A ferromagnet with one antiferromagnetic bond on a graph of six sites and ten bonds

For spins ½, Dᵢⱼ = 1/4 − Sᵢ·Sⱼ projects a pair on its singlet. Up to which K is the polarized state, of energy 0, a ground state?
  (a) H = D₁₂ + D₁₃ + 4D₁₄ + 4D₂₄ + D₂₅ + D₃₄ + D₃₅ + D₄₅ + 4D₅₆ − K·D₃₆
  (b) H = 2D₁₂ + 4D₁₃ + 2D₁₄ + 2D₂₄ + 4D₂₅ + D₃₄ + 4D₃₅ + D₄₅ + 2D₅₆ − K·D₃₆
  (c) H = D₁₂ + 2D₁₃ + 4D₁₄ + 2D₂₅ + 2D₃₄ + 4D₃₅ + 4D₃₆ + 2D₄₅ + 4D₅₆ − K·D₂₄
  (d) H = D₁₂ + D₁₃ + D₁₄ + D₂₄ + D₂₅ + D₃₄ + D₃₅ + D₃₆ + D₄₅ − K·D₅₆

Bounds are rounded outwards (lower ones down, upper ones up).

(a) By the octopus inequality of Caputo, Liggett and Richthammer, a star of positive couplings obeys Σᵢ JᵢDₖᵢ ≥ Σ JᵢJⱼDᵢⱼ/ΣJ, summed over the pairs of its ends, just as a star of conductances equals a mesh. Remove sites 1, 2, 4 and 5 in turn:
  D₁₂ + D₁₃ + 4D₁₄ ≥ (1/6)D₂₃ + (2/3)D₂₄ + (2/3)D₃₄, making (14/3)D₂₄ and (5/3)D₃₄
  (1/6)D₂₃ + (14/3)D₂₄ + D₂₅ ≥ (2/15)D₃₄ + (1/35)D₃₅ + (4/5)D₄₅, making (9/5)D₃₄, (36/35)D₃₅ and (9/5)D₄₅
  (9/5)D₃₄ + (9/5)D₄₅ ≥ (9/10)D₃₅, making (27/14)D₃₅
  (27/14)D₃₅ + 4D₅₆ ≥ (108/83)D₃₆
So H ≥ (108/83 − K)D₃₆, whatever the number of flipped spins.

One flipped spin with amplitudes cᵢ has 2⟨ψ|Dᵢⱼ|ψ⟩ = (cᵢ − cⱼ)². Take the network's voltages, in reverse order: c₃ = 83, c₆ = 0,
  c₅ = (27c₃ + 56c₆)/83 = 27
  c₄ = (c₃ + c₅)/2 = 55
  c₂ = (28c₄ + 6c₅ + c₃)/35 = 51
  c₁ = (c₂ + c₃ + 4c₄)/6 = 59
Then 2⟨ψ|H|ψ⟩ = 8² + 24² + 4·4² + 4·4² + 24² + 28² + 56² + 28² + 4·27² − 83²K = 8964 − 6889K. The threshold is exactly K = 108/83 ≈ 1.3012.

Subtracting the mean of c leaves this unchanged, and makes the squared norm 16725 − 275²/6 = 24725/6. At K = 2, then, the ground-state energy is at least 108/83 − 2 = −58/83 ≥ −0.6988 and at most (8964 − 13778)/(2·(24725/6)) ≤ −0.5841. Numerically (uncertified) it is −0.610.

(b) Remove sites 1, 2, 4 and 5 in turn:
  2D₁₂ + 4D₁₃ + 2D₁₄ ≥ D₂₃ + (1/2)D₂₄ + D₃₄, making (5/2)D₂₄ and 2D₃₄
  D₂₃ + (5/2)D₂₄ + 4D₂₅ ≥ (1/3)D₃₄ + (8/15)D₃₅ + (4/3)D₄₅, making (7/3)D₃₄, (68/15)D₃₅ and (7/3)D₄₅
  (7/3)D₃₄ + (7/3)D₄₅ ≥ (7/6)D₃₅, making (57/10)D₃₅
  (57/10)D₃₅ + 2D₅₆ ≥ (114/77)D₃₆
So H ≥ (114/77 − K)D₃₆.

The voltages are c₃ = 77, c₆ = 0,
  c₅ = (57c₃ + 20c₆)/77 = 57
  c₄ = (c₃ + c₅)/2 = 67
  c₂ = (5c₄ + 8c₅ + 2c₃)/15 = 63
  c₁ = (c₂ + 2c₃ + c₄)/4 = 71
Then 2⟨ψ|H|ψ⟩ = 2·8² + 4·6² + 2·4² + 2·4² + 4·6² + 10² + 4·20² + 10² + 2·57² − 77²K = 8778 − 5929K. The threshold is exactly K = 114/77 ≈ 1.4805.

The squared norm becomes 22677 − 335²/6 = 23837/6. At K = 2, then, the ground-state energy is at least 114/77 − 2 = −40/77 ≥ −0.5195 and at most (8778 − 11858)/(2·(23837/6)) = −840/2167 ≤ −0.3876. Numerically it is −0.398.

(c) Remove sites 6, 1, 3 and 5 in turn:
  4D₃₆ + 4D₅₆ ≥ 2D₃₅, making 6D₃₅
  D₁₂ + 2D₁₃ + 4D₁₄ ≥ (2/7)D₂₃ + (4/7)D₂₄ + (8/7)D₃₄, making (22/7)D₃₄
  (2/7)D₂₃ + (22/7)D₃₄ + 6D₃₅ ≥ (2/21)D₂₄ + (2/11)D₂₅ + 2D₄₅, making (2/3)D₂₄, (24/11)D₂₅ and 4D₄₅
  (24/11)D₂₅ + 4D₄₅ ≥ (24/17)D₂₄, making (106/51)D₂₄
So H ≥ (106/51 − K)D₂₄.

The voltages are c₂ = 102, c₄ = 0,
  c₅ = (6c₂ + 11c₄)/17 = 36
  c₃ = (11c₄ + 21c₅ + c₂)/33 = 26
  c₁ = (c₂ + 2c₃ + 4c₄)/7 = 22
  c₆ = (c₃ + c₅)/2 = 31
Then 2⟨ψ|H|ψ⟩ = 80² + 2·4² + 4·22² + 2·66² + 2·26² + 4·10² + 4·5² + 2·36² + 4·5² − 102²K = 21624 − 10404K. The threshold is exactly K = 106/51 ≈ 2.0784.

The squared norm becomes 13821 − 217²/6 = 35837/6. At K = 3, then, the ground-state energy is at least 106/51 − 3 = −47/51 ≥ −0.9216 and at most (21624 − 31212)/(2·(35837/6)) ≤ −0.8026. Numerically it is −0.820.

(d) Remove sites 1, 2, 4 and 3 in turn:
  D₁₂ + D₁₃ + D₁₄ ≥ (1/3)D₂₃ + (1/3)D₂₄ + (1/3)D₃₄, making (4/3)D₂₄ and (4/3)D₃₄
  (1/3)D₂₃ + (4/3)D₂₄ + D₂₅ ≥ (1/6)D₃₄ + (1/8)D₃₅ + (1/2)D₄₅, making (3/2)D₃₄, (9/8)D₃₅ and (3/2)D₄₅
  (3/2)D₃₄ + (3/2)D₄₅ ≥ (3/4)D₃₅, making (15/8)D₃₅
  (15/8)D₃₅ + D₃₆ ≥ (15/23)D₅₆
So H ≥ (15/23 − K)D₅₆.

The voltages are c₅ = 23, c₆ = 0,
  c₃ = (15c₅ + 8c₆)/23 = 15
  c₄ = (c₃ + c₅)/2 = 19
  c₂ = (4c₄ + 3c₅ + c₃)/8 = 20
  c₁ = (c₂ + c₃ + c₄)/3 = 18
Then 2⟨ψ|H|ψ⟩ = 2² + 3² + 1² + 1² + 3² + 4² + 8² + 15² + 4² − 23²K = 345 − 529K. The threshold is exactly K = 15/23 ≈ 0.6522.

The squared norm becomes 1839 − 95²/6 = 2009/6. At K = 1, then, the ground-state energy is at least 15/23 − 1 = −8/23 ≥ −0.3479 and at most (345 − 529)/(2·(2009/6)) = −552/2009 ≤ −0.2747. Numerically it is −0.286.